He⁺ in a hard sphere with a field gradient and a magnetic field

In atomic units and without spin, H = ½(p + A)² − 2/r − 0.3(2z² − x² − y²), with A = ½(−y, x, 0), in the continuum ball r < 2, with ψ = 0 at its wall. Enclose E, the lowest level with L_z = −1 and odd parity in z. Levels are counted within that sector.

Bounds are rounded outwards (lower ones and floors down, upper ones up). Gaps come from the printed numbers.

Split off U = −0.3(2z² − x² − y²) + 0.125(x² + y²), which is at least −2.4 in the ball. The rest, including ½L_z, separates, and local energies bound its first levels:
level | orbital | at least | with U = −2.4
1 | 3d | 1.985 | −0.415
2 | 5g | 6.419 | 4.019
3 | 4d | 7.773 | 5.373
4 | 7i | 11.962 | 9.562

Try f = r²(2 − r)Y(2, −1), where Y(ℓ, m) are normalized spherical harmonics with Condon–Shortley signs.
  (2z² − x² − y²)Y(2, −1) = r²[(2/7)Y(2, −1) + (2√6/7)Y(4, −1)], and ⟨r²⟩ = 112/55.
  (x² + y²)Y(2, −1) = r²[(4/7)Y(2, −1) − (2√6/21)Y(4, −1)], and ⟨r²⟩ = 112/55.
With ⟨½p²⟩ = 9/2 and ⟨1/r⟩ = 3/4, E ≤ 4.5 − 1.5 − 0.5 − 48/275 + 8/55 ≤ 2.471, and the variance is 9.373. Temple's bound E ≥ ⟨H⟩ − variance/(ρ − ⟨H⟩) needs a floor ρ under level 2 but above ⟨H⟩, and 4.019 is one.

To raise it, replace U by sU − 2.4(1 − s), so that every level rises with s. A floor ρ for one level then stays valid at larger s. There, each negative root of (H − ρ)v = μ(H − ρ)²v in a basis gives a floor ρ + 1/μ for one of the levels below (Lehmann). With 56 polynomials, and each s chosen beforehand from their Ritz values:
s | floor used | new floors, from level 1 | seconds, given the matrices
1 | 9.562 for level 4 | 1.919, 6.220, 7.784 | 0.003
With ρ = 6.220 as the floor for level 2, the single function f gives about 2.4709 − 9.373/3.749, so E ≥ −0.1.

Lehmann's lower bound is Temple's for the best mixture. Here it and Ritz's upper bound use polynomials in r, x, y and z that vanish at the wall, and Δ ≈ 4.30 is the distance to level 2.
degree | functions | Lehmann from 4.019 | Lehmann from 6.220 | Ritz | gap/Δ | seconds, given the matrices
3 | 1 | −3.6 | −0.1 | 2.5 | 0.60 | 0.003
4 | 2 | 1.84 | 1.909 | 1.964 | 0.013 | 0.003
5 | 4 | 1.871 | 1.914 | 1.933 | 0.0044 | 0.003
6 | 6 | 1.9162 | 1.91885 | 1.91941 | 1.3e-4 | 0.004
7 | 9 | 1.9179 | 1.91900 | 1.91914 | 3.3e-5 | 0.003
9 | 16 | 1.9190178 | 1.9190222 | 1.9190236 | 3.3e-7 | 0.003

The best function has ⟨2z² − x² − y²⟩ ≈ 0.730 (f has 0.582) and ⟨x² + y²⟩ ≈ 0.869 (f has 1.16), and its largest weights are 0.99019 on Y(2, −1), 0.00978 on Y(4, −1) and 3.0e-5 on Y(6, −1) (uncertified).

Scaling the applied fields:
factor | steps in s | level 2's floor before | after | lower | upper
0.1 | 0 | 6.629 | 6.629 | 2.42209 | 2.42210
0.3 | 1 | 6.049 | 6.694 | 2.30033 | 2.30034
0.7 | 1 | 4.889 | 6.114 | 2.07468 | 2.07469
1 | 1 | 4.019 | 6.220 | 1.91902 | 1.91903
1.3 | 1 | 3.149 | 6.036 | 1.77288 | 1.77290